Charge transfer with three strictly correlated electrons on 6 sites of a square lattice

A finite lattice model has three electrons, at most one per site. The sites are A (0,0), B (1,0), C (2,0), D (5,0), E (6,0), F (7,0):

  A B C     D E F

The Coulomb pair energy 100/r is rounded to w = 100, 50, 33, 25, 20, 17, 14 at squared distances r² = 1, 4, 9, 16, 25, 36, 49. For 0 ≤ x ≤ 0.8 the mean occupations are ρ = A 0.25, B 0.25, C 0.2 + x, D 0.6, E 0.7, F 1 − x. A plan is a mixture of configurations (lists of occupied sites) with these means, and V(x) is the least mean repulsion of any plan.

The pair energies are
    B   C  D   E   F
A 100  50 20  17  14
B     100 25  20  17
C         33  25  20
D            100  50
E                100

Lower bounds. For a potential u on the sites, let c be the least of repulsion minus summed u over the 20 configurations. Averaging over a plan gives V(x) ≥ c + Σ u_i ρ_i(x), a line of slope u_C − u_F. Each u below is optimal at the stated x, and a configuration that attains c is in brackets.
1. At x = 0, u = (0, 8, 16, 121, 166, 113) has c = 137 − 287 = −150 (ADE) and Σuρ = 307 − 97x, so V ≥ 157 − 97x.
2. At x = 0.8, u = (0, 53, 66, 66, 55, 0) has c = 103 − 132 = −29 (ACD) and Σuρ = 104.55 + 66x, so V ≥ 75.55 + 66x.
3. Lines 1 and 2 cross at x ≈ 0.50, where u = (0, 8, 19, 64, 106, 53) has c = 92 − 125 = −33 (ACE) and Σuρ = 171.4 − 34x, so V ≥ 138.4 − 34x.
4. Lines 1 and 3 cross at x ≈ 0.30, where u = (0, 8, 19, 124, 166, 113) has c = 137 − 290 = −153 (ADE) and Σuρ = 309.4 − 94x, so V ≥ 156.4 − 94x.
5. Lines 2 and 3 cross at x ≈ 0.63, where u = (0, 53, 66, 66, 108, 53) has c = 92 − 174 = −82 (ACE) and Σuρ = 194.65 + 13x, so V ≥ 112.65 + 13x.
6. Lines 3 and 5 cross at x ≈ 0.55, where u = (0, 8, 21, 66, 108, 53) has c = 92 − 129 = −37 (ACE) and Σuρ = 174.4 − 32x, so V ≥ 137.4 − 32x.

Upper bounds. At both ends, and wherever the highest line changes, a plan attains it:
x = 0: 0.3 DEF + 0.25 ADF + 0.2 BEF + 0.2 CEF + 0.05 BDF costs 0.3·250 + 0.25·84 + 0.2·137 + 0.2·145 + 0.05·92 = 157.
Lines 1 and 4, x = 0.6/3 = 0.2: 0.4 CEF + 0.25 BDF + 0.2 ADE + 0.1 DEF + 0.05 ADF costs 0.4·145 + 0.25·92 + 0.2·137 + 0.1·250 + 0.05·84 = 137.6.
Lines 4 and 3, x = 18/60 = 0.3: 0.4 CEF + 0.25 ADE + 0.2 BDF + 0.1 CDF + 0.05 BDE costs 0.4·145 + 0.25·137 + 0.2·92 + 0.1·103 + 0.05·145 = 128.2.
Lines 3 and 6, x = 1/2 = 0.5: 0.3 CDF + 0.25 BDE + 0.2 ACE + 0.2 CEF + 0.05 ADE costs 0.3·103 + 0.25·145 + 0.2·92 + 0.2·145 + 0.05·137 = 121.4.
Lines 6 and 5, x = 24.75/45 = 0.55: 0.3 CDF + 0.25 ACE + 0.25 BDE + 0.15 CEF + 0.05 CDE costs 0.3·103 + 0.25·92 + 0.25·145 + 0.15·145 + 0.05·158 = 119.8.
Lines 5 and 2, x = 37.1/53 = 0.7: 0.3 CDF + 0.25 ACE + 0.2 CDE + 0.15 BCE + 0.1 BDE costs 0.3·103 + 0.25·92 + 0.2·158 + 0.15·145 + 0.1·145 = 121.75.
x = 0.8: 0.3 CDE + 0.25 BCE + 0.2 CDF + 0.15 ACE + 0.1 ACD costs 0.3·158 + 0.25·145 + 0.2·103 + 0.15·92 + 0.1·103 = 128.35.
Mixing neighbouring plans attains it in between, so V is exact throughout. Its greatest sag below its end-to-end chord is 18.06, and relative to that the largest gap was 71% with 2 lines, 21% with 3 or 4 and 0.53% with 5.

At a kink two potentials are optimal, so their difference stops a combination of counts n from fluctuating:
x | slope | in every optimal plan
0.2 | −97 → −94 | n(CD) = 1
0.3 | −94 → −34 | n(ABC) = 1
0.5 | −34 → −32 | n(CDE) = 2
0.55 | −32 → 13 | n(BC) = 1
0.7 | 13 → 66 | n(EF) = 1
For any bias b between −94 and −34, V(x) − bx is least at x = 0.3.